Random springs in a harmonic ruby lattice: the zero-point energy

Atoms of mass 1 on the infinite ruby lattice (the 3.4.6.4 tiling) have one displacement x each. A site has 2 hexagon bonds and 2 triangle bonds. A bond costs ½K(x_i − x_j)², with K = 1 (hexagon) and 1 (triangle). Independently, with probability 1/5, each hexagon bond has its stiffness multiplied by 1/9.
Bound the quantum ground-state energy per atom, e, with ħ = 1.

Bounds and ranges, including those in percent, are rounded outwards (lower ends down, upper ends up). Gaps and other percentages come from the printed bounds.

Let ξ = 1 or 1/9 be the factor on a hexagon bond's stiffness, so that ξ_k = ⟨ξᵏ⟩ = 37/45, 65/81, 2917/3645, 5249/6561. With D the force-constant matrix in mass-weighted coordinates, e = ½ tr √D per atom. This is 0.95517 to 0.95521 if every ξ = 1, and 0.67196 to 0.67199 if every ξ = 1/9. It is jointly concave in the ξ's and, as a trace norm, jointly convex in their square roots. By Jensen's inequality, the uniform crystal with ξ = 37/45 gives e ≤ 0.9103, and that with ξ = 169/225 = ⟨√ξ⟩² gives e ≥ 0.8913. Raising one ξ lowers D^(−1/2), and with it the slope of e in any other, so e is also concave in the probability. Two pure domains thus give e ≥ 4/5 × 0.95517 + 1/5 × 0.67196 ≥ 0.8985.

At most μ₀ = 1 mode per atom can have ω > 0. The moments μ_k = tr Dᵏ per atom are sums over closed walks on the springs. Staying on one has the weight K(1/m_i + 1/m_j), and stepping to another at the same atom ±K/m. Using one hexagon bond j times brings a factor ξ_j:
μ₁ = 2 + 2ξ₁ = 164/45
μ₂ = 6 + 8ξ₁ + 4ξ₂ + 2ξ₁² = 34708/2025
μ₃ = 18 + 36ξ₁ + 24ξ₂ + 12ξ₁² + 8ξ₃ + 12ξ₁ξ₂ = 1627342/18225
μ₄ = 54 + 144ξ₁ + 128ξ₂ + 84ξ₁² + 64ξ₃ + 96ξ₁ξ₂ + 16ξ₄ + 32ξ₁ξ₃ + 18ξ₂² + 4ξ₁²ξ₂ ≈ 494.0812

Now 2e sums ω over the modes, and μ_k sums ω²ᵏ. By Hölder's inequality, e ≤ ½√(μ₀μ₁) ≤ 0.9546 and e ≥ ½√(μ₁³/μ₂) ≥ 0.8402. Polynomials that are nonnegative for ω ≥ 0 and have no odd power beyond ω, summed over the modes, do better:
(ω − 1.5)²(ω − 2.5)²(ω² + 8ω + 19.75) = ω⁶ − 20.75ω⁴ + 238.1875ω² − 480ω + 277.734375 ≥ 0, so 960e ≤ 277.734375μ₀ + 238.1875μ₁ − 20.75μ₂ + μ₃, or e ≤ 0.9161.
ω(ω − 1.5)²(ω − 2.5)²(316ω³ + 2528ω² + 7201ω + 7680) = 316ω⁸ − 5597ω⁶ + 36387.25ω⁴ − 129135.9375ω² + 108000ω ≥ 0, so 216000e ≥ 129135.9375μ₁ − 36387.25μ₂ + 5597μ₃ − 316μ₄, or e ≥ 0.8823.

Such polynomials with n double roots need the moments up to μ_2n, and the best roots are Gauss nodes. The moments are exact, from an expansion in the fluctuations of ξ with the listed number of terms.
n | μ_2n/μ_(2n−1) | terms | e ≥ | e ≤ | gap/upper bound | seconds from n − 1 to n
2 | 5.53 | 48 | 0.8847 | 0.9139 | 3.2% | 0.001
3 | 5.93 | 218 | 0.8961 | 0.9072 | 1.2% | 0.002
4 | 6.15 | 932 | 0.9002 | 0.9057 | 0.61% | 0.003
5 | 6.28 | 3826 | 0.90205 | 0.90500 | 0.33% | 0.009
6 | 6.37 | 15285 | 0.90286 | 0.90472 | 0.21% | 0.03
8 | 6.49 | 234642 | 0.90361 | 0.90446 | 0.094% | 0.7
10 | 6.56 | 3476809 | 0.90390 | 0.90437 | 0.052% | 24
In all, 0.90390 ≤ e ≤ 0.90437.

The random mixture lies 0.59% to 0.66% above two pure domains. At other probabilities, with n = 9:
probability | μ₁ | μ₂ | e ≥ | e ≤ | excess over domains
0.1 | 172/45 | 12524/675 | 0.92960 | 0.93014 | 0.29% to 0.36%
0.25 | 32/9 | 148/9 | 0.89065 | 0.89131 | 0.70% to 0.79%
0.5 | 28/9 | 1060/81 | 0.82235 | 0.82335 | 1.0% to 1.3%
0.75 | 8/3 | 268/27 | 0.74924 | 0.75062 | 0.8% to 1.1%
0.9 | 2.4 | 1828/225 | 0.70286 | 0.70434 | 0.3% to 0.6%